Gap of a valence-bond solid of spins 2 and 1

An infinite chain repeats the sites A, B, C, D, of spins 2, 1, 1, 2. H = Σhᵢ has P(3) on AB, 3P(2) on BC, 4P(3) on CD and P(2) + P(3) + P(4) on DA, where P(J) projects two neighbours on total spin J. Bound the bulk gap Δ.

All bounds are rounded outwards (lower ones down, upper ones up). The percentage width comes from the printed bounds, as does the percentage after “at least”, which is rounded down.

The ground state Ω has n = 1, 1, 1, 3 spin-½ singlets on AB, BC, CD, DA, which caps J at 2, 1, 2, 1, and is unique by the AKLT argument. With x = Sᵢ·Sᵢ₊₁:
AB: J = 1, 2, 3 has x = −3, −1, 2, so h = (x + 3)(x + 1)/15
BC: J = 0, 1, 2 has x = −2, −1, 1, so h = (x + 2)(x + 1)/2
CD: J = 1, 2, 3 has x = −3, −1, 2, so h = 4(x + 3)(x + 1)/15
DA: J = 0, 1, 2, 3, 4 has x = −6, −5, −3, 0, 4, so h = (x + 6)(x + 5)(x − 2)(x − 3)/180

Upper bounds. The single mode ΣuᵢSᵢᶻΩ is orthogonal to Ω. Sᵢᶻ raises a bond's total spin J by at most 1, so the bond costs K|uᵢ − uᵢ₊₁|², with K the product of the top J's probability, the mean squared matrix element and the first penalty. Correlations are ⟨SᵢᶻSⱼᶻ⟩ = (Sᵢ+1)(Sⱼ+1)/3 times −n/(n+2) for each bond between.
bond | J: probability | squared element | K | −n/(n+2)
AB | 1: 1/2, 2: 1/2 | 2 → 3: 14/45 | 7/45 | −1/3
BC | 0: 1/3, 1: 2/3 | 1 → 2: 5/18 | 5/9 | −1/3
CD | 1: 1/2, 2: 1/2 | 2 → 3: 14/45 | 28/45 | −1/3
DA | 0: 2/5, 1: 3/5 | 1 → 2: 7/6 | 7/10 | −3/5
For uᵢ = (−1)ⁱ a cell has energy 122/15 and squared norm 182/11, so Δ ≤ 671/1365. Multiplying uᵢ by 4, 2, 0, 1 on A, B, C, D changes these to 467/18 and 141/2, so Δ ≤ 0.369. Optimizing a plane wave that alters Ω's matrix-product tensors on 1, 2, 3, 4 sites (14, 48, 152, 698 parameters, 3 s) gives Δ ≤ 0.353, 0.3346, 0.3324, 0.3320 at a phase per cell of 0. On 3 sites, waves with Sᶻ = 0, 1, 2 give 0.3324, 0.3324, 0.877.

On three sites the penalized spins of the two bonds overlap by 6j symbols. The lowest sectors of h₁ + h₂ with several states in which both bonds can be penalized:
sites | total spin | bond spins | overlaps | least nonzero level
ABC | 2 | 3 × 2 | [[1/√15]] | 5E² − 20E + 14 = 0, E = (10 − √30)/5
ABC | 3 | 3 × 2 | [[√3/3]] | E² − 4E + 2 = 0, E = 2 − √2
BCD | 2 | 2 × 3 | [[1/√15]] | 5E² − 35E + 56 = 0, E = (35 − √105)/10
BCD | 3 | 2 × 3 | [[√3/3]] | E² − 7E + 8 = 0, E = (7 − √17)/2
CDA | 1 | 3 × 2 | [[1/√15]] | 15E² − 75E + 56 = 0, E = (75 − √2265)/30
CDA | 2 | 3 × 2,3 | [[√10/5,1/5]] | (E − 1)(25E² − 125E + 56) = 0, E = (25 − √401)/10
CDA | 3 | 3 × 2,3,4 | [[2√210/35,√30/10,1/√70]] | 1
CDA | 4 | 3 × 3,4 | [[√30/6,√6/6]] | 1
DAB | 1 | 2 × 3 | [[1/√15]] | 15E² − 30E + 14 = 0, E = (15 − √15)/15
DAB | 2 | 2,3 × 3 | [[√10/5], [1/5]] | (E − 1)(25E² − 50E + 14) = 0, E = (5 − √11)/5
DAB | 3 | 2,3,4 × 3 | [[2√210/35], [√30/10], [1/√70]] | 1
DAB | 4 | 3,4 × 3 | [[√30/6], [√6/6]] | 1
Over all sectors, listed or not, the nonzero levels are at least 0.5857 on ABC; 1.4384 on BCD; 0.4975 on CDA; 0.3366 on DAB. As H² ≥ Σ(hᵢ + hᵢ₊₁)² − Σhᵢ², and h² is at most its largest weight times h, H² ≥ γH holds with γ, set by CD, equal to 1.4384 + 0.4975 − 4, which is not positive.

Lower bounds. Let εₘ be the least nonzero level of m consecutive terms with open ends. Terms more than 1 apart commute, so their products are ≥ 0, and ‖h‖ ≤ 4. Squaring the block and adding its translates, as Knabe did, then gives Δ ≥ (mεₘ − 4)/(m − 1), which no length below makes positive. More flexibly, a semidefinite program makes Σᵢⱼhᵢhⱼ/(m − |i − j|) − γΣhᵢ/m + Y⊗1 − 1⊗Y ≥ 0 on the block, where Y acts on the excited states of m − 1 terms, within each total spin. Over all translates Y cancels and only distant products are missing, so H² ≥ γH and Δ ≥ γ.
m | largest matrix | εₘ ≥ | its total spin and sites | unknowns in Y | γ | seconds
2 | 3 | 0.3366 | 2, DAB | 6 | fails (≈ −0.39) | 0.04
3 | 9 | 0.3400 | 2, CDAB | 56 | 0.238 | 0.2
4 | 33 | 0.3450 | 2, BCDAB | 515 | 0.310 | 0.9
5 | 135 | 0.3425 | 3, ABCDAB | 6024 | 0.3282 | 43
6 | 382 | 0.3365 | 2, DABCDAB | – | not run | 1

What mattered at m = 4. Each version of that inequality is limited by a worst block state (uncertified), whose products at distance 0, 1, … add up to about the best γ, in units of its energy. With Y = 0 it has 8, 56, 32, 4% of its energy on successive terms, whereas Y forces equal shares, on average over where the block starts.
version | % of its energy in the leading parts of h | products by distance | γ
Y = 0 | DA(2): 54, AB(3): 32, CD(3): 8, BC(2): 4, the rest: 2 | 1.3130, −1.3362, 0.0994, 0.0005 | 0.0767
no products beyond distance 1 | DA(2): 46, AB(3): 31, CD(3): 11, BC(2): 11, the rest: 1 | 1.566, −1.432 | 0.134
full | DA(2): 49, AB(3): 39, CD(3): 6, BC(2): 6, the rest: <1 | 1.296, −1.061, 0.071, 0.004 | 0.310

So 0.3282 ≤ Δ ≤ 0.3320, a width of 1.1% of the upper bound. The bound from the best explicit u above is too high by at least 11%.